Exact dimer ground states of a spin-(½, ½, 1) chain with one dimer and a lone spin per cell

Each cell n ∈ ℤ has spins aₙ, bₙ and cₙ of lengths ½, ½ and 1 (ħ = 1), in that order. With Tₙ = aₙ + bₙ,

H = D + λV, D = Σₙ 0.5 Tₙ², V = Σₙ [bₙ·Tₙ₊₁ + cₙ·Tₙ₊₁ + aₙ₊₁·Tₙ].

Singlets on these dimers have energy 0. Bracket the range −λ₋ ≤ λ ≤ λ₊ in which no state is lower.

Bounds are rounded outwards (lower ones down, upper ones up), but values after ≈ are rounded to the nearest. Percentages come from the printed bounds.

If C is a spin, or a sum of spins, outside a dimer of total spin T, and has length at most ℓ, then −r T²/2 ≤ C·T ≤ ℓ T²/2, with r = 1 for ℓ = ½ and ℓ + 1 otherwise, the triplet being the worst case. H ≥ 0 as long as each dimer's term in D pays for its terms in λV.

For λ > 0, the terms of V, grouped by dimer, obey (bₙ₋₁ + cₙ₋₁ + aₙ₊₁)·Tₙ ≥ −3 Tₙ²/2, so λ₊ ≥ 1/3.

Any state with ⟨λV⟩ < 0 wins once |λ| > ⟨D⟩/|⟨V⟩|. Trial states that gained little or nothing are left out. As a product state that repeats every two cells, couple b₁ + c₁ (spin 3/2) with a₂ to total spin 1, pointing down, so that ⟨b₁·a₂⟩ = −5/12, ⟨c₁·a₂⟩ = −5/6, ⟨bᶻ₁⟩ = −5/12, ⟨cᶻ₁⟩ = −5/6 and ⟨aᶻ₂⟩ = 1/4; likewise b₂ + c₂ with a₃, pointing up. Per cell this has ⟨D⟩ = 41/48 and ⟨V⟩ = −9/4, so λ₊ ≤ 41/108 ≈ 0.3796. The best state of a finite run, with singlets and unpolarized lone spins elsewhere, gives λ₊ ≤ 0.3748 on c₁…b₄ (total spin 0) and 0.3681 on a₁…b₄ (0). Matrix-product states of bond dimension χ give λ₊ ≤ 0.9157/2.6163 ≤ 0.35 (χ = 4), 0.8613/2.4997 ≤ 0.3446 (χ = 8) and 0.8452/2.4708 ≤ 0.3421 (χ = 16). Sharing each term among its copies in a cluster, equally or optimally, gives these lower bounds on λ₊:

best cluster tried of each length | equal shares | optimized | short of 0.3421 by | time
a₁…b₂ | 0.224 | 0.2899 | 15% | 0.02 s
b₁…a₃ | 0.3333 | 0.3333 | 2.6% | 0.02 s
b₁…b₃ | 0.306 | 0.3333 | 2.6% | 0.04 s
b₁…c₃ | 0.306 | 0.3333 | 2.6% | 0.09 s
b₁…a₄ | 0.3333 | 0.3333 | 2.6% | 0.3 s
b₁…b₄ | 0.315 | 0.3345 | 2.2% | 2 s
a₁…b₄ | 0.276 | 0.3356 | 1.9% | 10 s

So 0.3356 ≤ λ₊ ≤ 0.3421. The lower bound comes from the row a₁…b₄, and the upper from the state with χ = 16, by separate certificates that are not printed.

For λ < 0, the terms of −V, grouped by dimer, obey −(bₙ₋₁ + cₙ₋₁ + aₙ₊₁)·Tₙ ≥ −2 Tₙ²/2, so λ₋ ≥ 1/2.

As a product state that repeats every cell, point a₁, b₁, c₁ up. Per cell this has ⟨D⟩ = 1 and ⟨V⟩ = 2, so λ₋ ≤ 1/2. So λ₋ = 1/2 exactly.